Classical Heisenberg spins on the edge-decorated honeycomb lattice, with J₁, J₂ and J₃

The infinite edge-decorated honeycomb lattice has sites (2,0), (0,2) of type A and (3,0), (1,1), (0,3) of type B, repeated with periods (2,2) and (−2,4), with metric R² = x² + xy + y². Each site has a classical unit vector S in three dimensions, and H = Σ J Sᵢ·Sⱼ, counting each pair once, with couplings labelled by symmetry class.

class | R² | example | pairs per site
1 | 1 | (2,0) to (1,1), A–B | 6/5
2 | 3 | (3,0) to (1,1), B–B | 6/5
3 | 4 | (2,0) to (0,2), A–A | 3/5

Bound the ground-state energy per site, E₀, for (J₁, J₂, J₃) = (6, 1, 1), (−3, 1, −1), (6, 5, 1) and (−6, 2, 1).

Decimal bounds are rounded outwards (lower ones down, upper ones up). Gaps come from the printed bounds.

The Luttinger–Tisza method relaxes |S| = 1 on every site to ⟨|S|²⟩ = 1 on average. The energy is then a quadratic form in Fourier modes, so E₀ ≥ min λ(k), where λ is the lowest eigenvalue of Λ = ½ Σ J e^(ik·r), summed over the separations r from one sublattice to another. Here k·r = ux + vy, and the sublattices are those of (0,2), (2,0), (1,1), (0,3) and (3,0). The nonzero upper entries are
Λ₁₂ = (1/2)J₃(e^(i(2u−2v)) + e^(2iv) + e^(−2iu))
Λ₁₃ = (1/2)J₁ e^(i(u−v))
Λ₁₄ = (1/2)J₁ e^(iv)
Λ₁₅ = (1/2)J₁ e^(−iu)
Λ₂₃ = (1/2)J₁ e^(i(−u+v))
Λ₂₄ = (1/2)J₁ e^(−iv)
Λ₂₅ = (1/2)J₁ e^(iu)
Λ₃₄ = J₂ cos(u−2v)
Λ₃₅ = J₂ cos(2u−v)
Λ₄₅ = J₂ cos(u+v)

Symmetric points of the zone, with some exact eigenvalues, are:
k₁ = (0°, 0°): −3J₃/2, −J₂ (×2), and two more
k₂ = (60°, 0°): −J₂, and four more
k₃ = (60°, 30°): −J₂, and four more

For (6, 1, 1), in terms of each class's mean C = ⟨Sᵢ·Sⱼ⟩, the energy per site is E = (36/5)C₁ + (6/5)C₂ + (3/5)C₃ ≥ −9. A squared sum of the spins a, b, c, … of a cluster is never negative, and averaging it over the cluster's symmetry images constrains these means. Brackets give the classes of its pairs. Elaborate squares can do better than simple ones, but are listed only where they match the best bound from λ.
On the straight row a (2,0), b (1,1), c (0,2) [ab, bc in class 1; ac in 3], ⟨|a + 2b + c|²⟩ = 6 + 8C₁ + 2C₃, so L₁ = 3 + 4C₁ + C₃ ≥ 0.
On the triangle a (2,0), b (3,0), c (1,1) [ab, ac in 1; bc in 2], ⟨|2a + b + c|²⟩ = 6 + 8C₁ + 2C₂, so L₂ = 3 + 4C₁ + C₂ ≥ 0. So E + 27/5 = (3/5)L₁ + (6/5)L₂ ≥ 0.
In floating point, λ = −5.6027, −4.9522, −5.2552 at the symmetric points. The least found is −5.6027, at k₁. That is weaker than the bound so far. The eigenvector at (0°, 0°) would need |S|² = (1.2925, 1.2925, 0.8050, 0.8050, 0.8050) on the sublattices.
Lyons and Kaplan fix ⟨|S|²⟩ on each type of site, so a shift of Λ’s diagonal that sums to zero costs unit spins nothing. Adding 21/10 on A and −7/5 on B lifts the least λ to −27/5, at k₁.
Collinear spins at azimuth k·r + φ on the site at r (one φ for each sublattice), with k = (0°, 0°), φ = (0°, 0°, 180°, 180°, 180°), all at polar angle 90° (as whenever none is given), have C = (−1, 1, 1) and E = −27/5. So E₀ = −27/5. Relative to the size of the upper bound, the gaps were 67% (bonds) and 0 (squares).

For (−3, 1, −1), E = −(18/5)C₁ + (6/5)C₂ − (3/5)C₃ ≥ −27/5.
On the centred triangle a (2,−1), b (2,0), c (3,0), d (1,1) [ab, bc, bd in 1; ac, ad, cd in 2], ⟨|3b − a − c − d|²⟩ = 12 − 18C₁ + 6C₂, so L₃ = 2 − 3C₁ + C₂ ≥ 0. So E + 3 = (6/5)L₃ + (3/5)(1 − C₃) ≥ 0.
Here λ = −3.8197, −2.3601, −2.8423 at the symmetric points. The least found is −3.8197, at k₁. That is weaker than the bound so far. The eigenvector at (0°, 0°) would need |S|² = (1.7875, 1.7875, 0.4750, 0.4750, 0.4750) on the sublattices.
Adding 3 on A and −2 on B lifts the least λ to −3, at every k sampled.
Collinear spins with k = (0°, 0°), φ = (0°, 0°, 0°, 0°, 0°) have C = (1, 1, 1) and E = −3. So E₀ = −3. The gaps were 80% (bonds) and 0 (squares).

For (6, 5, 1), E = (36/5)C₁ + 6C₂ + (3/5)C₃ ≥ −69/5.
On the sites of L₃, ⟨|a + b + c + d|²⟩ = 4 + 6C₁ + 6C₂, so L₄ = 2 + 3C₁ + 3C₂ ≥ 0.
On the sites of L₁, L₅ = ⟨|a + b + c|²⟩ = 3 + 4C₁ + 2C₃ ≥ 0. So E + 49/10 = 2L₄ + (3/10)L₅ ≥ 0.
Here λ = −5, −5, −5 at the symmetric points. The least found is −5.0033, at k = (10.3°, 4.5°). That is weaker than the bound so far. The eigenvector there would need |S|² = (0.16, 0.16, 0.95, 0.60, 3.13) on the sublattices.
Adding −57/100 on A and 19/50 on B lifts the least λ to −4.8706, at k = (21.5°, −7°). A grid of N steps along each reciprocal period misses at most B(2π/N)²/8, where B sums bounds on Λ's second derivatives in those phases. With B = 19/3, the grid N = 8192 (refined only where needed, in interval arithmetic) has the least λ = −4.87059, and so proves E₀ ≥ −4.8706, in 9 s. The eigenvector there would need |S|² = (1.002, 1.002, 1.940, 0.084, 0.972) on the sublattices.
Coplanar spins with k = (35.7°, 17.8°), φ = (0°, −164.8°, 153.9°, 41.3°, −82.4°) have C = (−0.315957, −0.347861, −0.605882) and E ≤ −4.7255. Noncoplanar spins with k = (0°, −32°), φ = (0°, 180°, 90°, −90°, 0°) and polar angles (84.5°, 84.5°, 65.5°, 65.5°, 180°) have C = (−0.32544, −0.34013, −0.61065) and E ≤ −4.7503. Noncoplanar spins, optimized in the 30-site cell with periods (6,−6), (6,6) (directions not listed), have C = (−0.37523, −0.28775, −0.57163) and E ≤ −4.7711. So −4.8706 ≤ E₀ ≤ −4.7711. The gaps were 189% (bonds), 2.7% (squares) and 2.1% (Lyons–Kaplan).

For (−6, 2, 1), E = −(36/5)C₁ + (12/5)C₂ + (3/5)C₃ ≥ −51/5.
On the sites of L₃, L₆ = ⟨|a − 2b + c + d|²⟩ = 7 − 12C₁ + 6C₂ ≥ 0.
On the sites of L₁, ⟨|a − 2b + c|²⟩ = 6 − 8C₁ + 2C₃, so L₇ = 3 − 4C₁ + C₃ ≥ 0. So E + 23/5 = (2/5)L₆ + (3/5)L₇ ≥ 0.
Here λ = −4.7040, −4.7202, −4.7967 at the symmetric points. The least found is −4.8004, at k = (26.3°, −22.2°). That is weaker than the bound so far. The eigenvector there would need |S|² in about the ratio 1 : 1 : 0.18 : 0.69 : 0.67 on the sublattices.
Adding 207/100 on A and −69/50 on B lifts the least λ to −4.5000, at k = (52.8°, −4.1°). With B = 10/3, the grid N = 8192 has the least λ = −4.5000, and so proves E₀ ≥ −4.5001, in 7 s. The eigenvector there would need |S|² = (1.00, 1.00, 0.16, 1.71, 1.13) on the sublattices.
Coplanar spins with k = (0°, −48.2°), φ = (0°, 0°, 0°, 0°, 0°) have C = (0.77769, 0.40720, 0.25902) and E ≤ −4.4666. Noncoplanar spins, optimized in the 35-site cell with periods (6,0), (−4,14) (directions not listed), have C = (0.77545, 0.40242, 0.21462) and E ≤ −4.4886. So −4.5001 ≤ E₀ ≤ −4.4886. The gaps were 127% (bonds), 2.5% (squares) and 0.26% (Lyons–Kaplan).